The Neumann gap of a polyomino of 15 squares

· · · · A · ·
· · B C D E F
· G H I J · ·
K L M N · · ·
· · · O · · ·

With ∂ψ/∂n = 0 on the boundary of these 15 unit squares, the continuum −∇² has λ₁ = 0. Bound λ₂. Refine the bounds with high-order elements.

Bounds are rounded outwards (lower ones down, upper ones up). Widths come from the printed bounds.

Let m be the mean of ψ on a square. Over adjacent pairs, Σ(m − m′)² ≤ ∫|∇ψ|², and the variance within the squares is at most ∫|∇ψ|²/π². Adding the variances between and within them gives 1/λ₂ ≤ 1/a + 1/π², where a is the gap of the squares' graph Laplacian.

Dropping BH, DJ, LM and MN leaves a tree. Join every pair of squares by its path. By Cauchy–Schwarz, 15/a is at most the largest total length of the paths through one link.

link | smaller side | sizes | each side's summed distances to it | total length
CI | ABCDEF | 6, 9 | 9, 16 | 6×9 + 9×9 + 6×16 = 231
HI | GHKLM | 5, 10 | 7, 19 | 5×10 + 10×7 + 5×19 = 215
CD | ADEF | 4, 11 | 4, 26 | 4×11 + 11×4 + 4×26 = 192
GH | GKL | 3, 12 | 3, 30 | 3×12 + 12×3 + 3×30 = 162
GL | KL | 2, 13 | 1, 42 | 2×13 + 13×1 + 2×42 = 123
DE | EF | 2, 13 | 1, 38 | 2×13 + 13×1 + 2×38 = 115
IN | NO | 2, 13 | 1, 28 | 2×13 + 13×1 + 2×28 = 95
KL | K | 1, 14 | 0, 55 | 14 + 55 = 69
EF | F | 1, 14 | 0, 51 | 14 + 51 = 65
NO | O | 1, 14 | 0, 41 | 14 + 41 = 55
AD | A | 1, 14 | 0, 40 | 14 + 40 = 54
HM | M | 1, 14 | 0, 35 | 14 + 35 = 49
BC | B | 1, 14 | 0, 33 | 14 + 33 = 47
IJ | J | 1, 14 | 0, 30 | 14 + 30 = 44

So a ≥ 5/77 and λ₂ ≥ 0.0645. The full Laplacian has the diagonal (1, 2, 3, 4, 2, 1, 2, 4, 4, 2, 1, 3, 3, 3, 1). With 0.201 taken off it, the pivots are 0.799, 1.80, 2.24, 2.10, 1.32, 0.043, 1.80, 2.33, 1.46, −9.47, 0.799, 0.879, 0.791, 1.28, 0.019. Only J's is negative, so a > 0.201 and λ₂ ≥ 0.196. From above, try a bilinear ψ with these corner values:

  ·   ·   ·   ·   9   9   ·   ·
  ·   ·  −2   0   6  10  15  17
  ·  −8  −5  −1   3   8  15  17
−11  −9  −7  −4   0   4   ·   ·
−11 −10  −8  −5  −5   ·   ·   ·
  ·   ·   ·  −6  −6   ·   ·   ·

Summed from A to O, ∫|∇ψ|² = (46 + 82 + 178 + 160 + 226 + 24 + 52 + 112 + 150 + 196 + 16 + 30 + 60 + 94 + 6)/6 = 716/3, ∫ψ² = (2620 + 184 + 232 + 1720 + 5296 + 9228 + 1918 + 706 + 84 + 604 + 3790 + 2616 + 1326 + 484 + 1092)/36 = 7975/9 and ∫ψ = 5/4. Without its mean, ψ gives λ₂ ≤ 0.270. On triangles of diameter h, Crouzeix–Raviart elements with Liu's correction, and conforming linear ones, give these lower and upper bounds:

h | edges | lower | upper | width/upper | time
1 | 102 | 0.216 | 0.270 | 20% | 9 ms
1/2 | 384 | 0.230 | 0.251 | 8.4% | 20 ms
1/4 | 1488 | 0.2360 | 0.2439 | 3.2% | 40 ms
1/8 | 5856 | 0.2382 | 0.2414 | 1.3% | 0.2 s (also bounding λ₃ to λ₆)

The finest mesh also proves λ₃ ≥ ρ = 0.58. For a normalized trial state u of energy Λ < ρ and a field σ with div σ = −Λu and σ·n = 0 on the walls, let η² = ∫|σ − ∇u|². Lehmann–Goerisch gives 1/λ₂ ≤ 1/Λ + ρη²/(Λ²(ρ − Λ)).

degree | triangles | η² | lower | upper Λ | width/upper | time
2 | 60 | 0.00584 | 0.2341 | 0.24387 | 4.0% | 10 ms
3 | 228, graded | 7.8×10⁻⁵ | 0.23971 | 0.23985 | 0.058% | 40 ms
4 | 396, graded | 2.2×10⁻⁶ | 0.2397897 | 0.2397935 | 0.0016% | 80 ms